Hooke's atom, between two solvable couplings

Two electrons in ℝ³ have H = ½(p₁² + p₂² + r₁² + r₂²) + V in oscillator units, with V = 2/r at distance r. In atomic units that is ω = 1/4. E is the lowest level with relative angular momentum 0 (a singlet) and an unexcited centre of mass.

Bounds are rounded outwards (lower ones down, upper ones up), and λ's fraction of the way between the solvable couplings is rounded down. Relative errors come from the printed numbers.

Write the state as f(r) times the free exp(−r²/4). On f, H = 3 + K + V, and means ⟨…⟩ have the weight r² exp(−r²/2). Here Krᵏ = k rᵏ − k(k + 1) rᵏ⁻². With V = λ/r and ε = E − 3, f = Σcₖrᵏ needs k(k + 1)cₖ = λcₖ₋₁ + (k − 2 − ε)cₖ₋₂, with c₀ = 1.

To end at degree 1 the series needs ε = 1, and then c₁ = (1/2)λ and c₂ = −1/6 + (1/12)λ². The largest zero of c₂, λ² = 2, λ ≈ 1.41421, gives the nodeless ground state f ≈ 1 + 0.7071r.

To end at degree 2 the series needs ε = 2, and then c₁ = (1/2)λ, c₂ = −1/3 + (1/12)λ² and c₃ = −(5/72)λ + (1/144)λ³. The largest zero of c₃, λ² = 10, λ ≈ 3.16228, gives likewise f ≈ 1 + 1.581r + 0.5000r².

ε(λ) is concave, being a minimum of linear functions, and λ = 2 lies at least 0.33510 of the way from 1.41421 to 3.16228, so ε ≥ 1 + 0.33510 ≥ 1.335. The two exact states, used as trial states, give the tangents 1 + 0.58579 × 0.63278 ≤ 1.371 and 2 − 1.16228 × 0.52271 ≤ 1.393, whose slopes are their means of 1/r. The chord can be rescaled. Give the first problem 0.69 of the relative kinetic energy and 0.539 of the trap, and the second the rest. They use 1.41421(0.69³ × 0.539)^¼ + 3.16228(0.31³ × 0.461)^¼ ≈ 1.9999 of λ, so ε ≥ (5/2)√(0.69 × 0.539) + (7/2)√(0.31 × 0.461) − 3/2 ≥ 1.3477.

At λ = 2 itself, take ε = 1.25, the best from a scan, and stop at degree 2, working with exact coefficients and rounding only for display:
f ≈ 1 + r + 0.125r²
(K + V − 1.25)f ≈ 0.09375r².
Both are positive, so Barta gives ε ≥ 1.25.
With 2 and degree 1:
f ≈ 1 + r
(K + V − 2)f ≈ −1.000r.
Their signs differ everywhere, so the mean energy is lower and ε ≤ 2.

⟨Krᵏ⟩ = 0 and ⟨r⟩ = μ = 2√(2/π) ≈ 1.595769 give ⟨r²⟩ = 3, ⟨r³⟩ = 4μ and ⟨r⁴⟩ = 15. So Barta's unrounded f has ⟨f²⟩ ≈ 9.7717, mean 1.25 + 0.108011 and variance 0.001825. The series ends at degree 3 with one change of sign at λ ≈ 1.622, where the second level is therefore at least 3, and it rises with λ, so Temple subtracts 0.001825/(3 − 1.358011).

Against the estimate ε ≈ 1.35704823 from 14 powers:
method | ε | relative error
chord | ≥ 1.335 | 1.6%
rescaled chord | ≥ 1.3477 | 0.69%
series of degree 2 | ≥ 1.25 | 7.9%
Temple | ≥ 1.35689 | 0.012%
better tangent | ≤ 1.371 | 1.0%
series of degree 1 | ≤ 2 | 47%
mean of Barta's f | ≤ 1.35802 | 0.072%
Hence 4.35689 ≤ E ≤ 4.35802.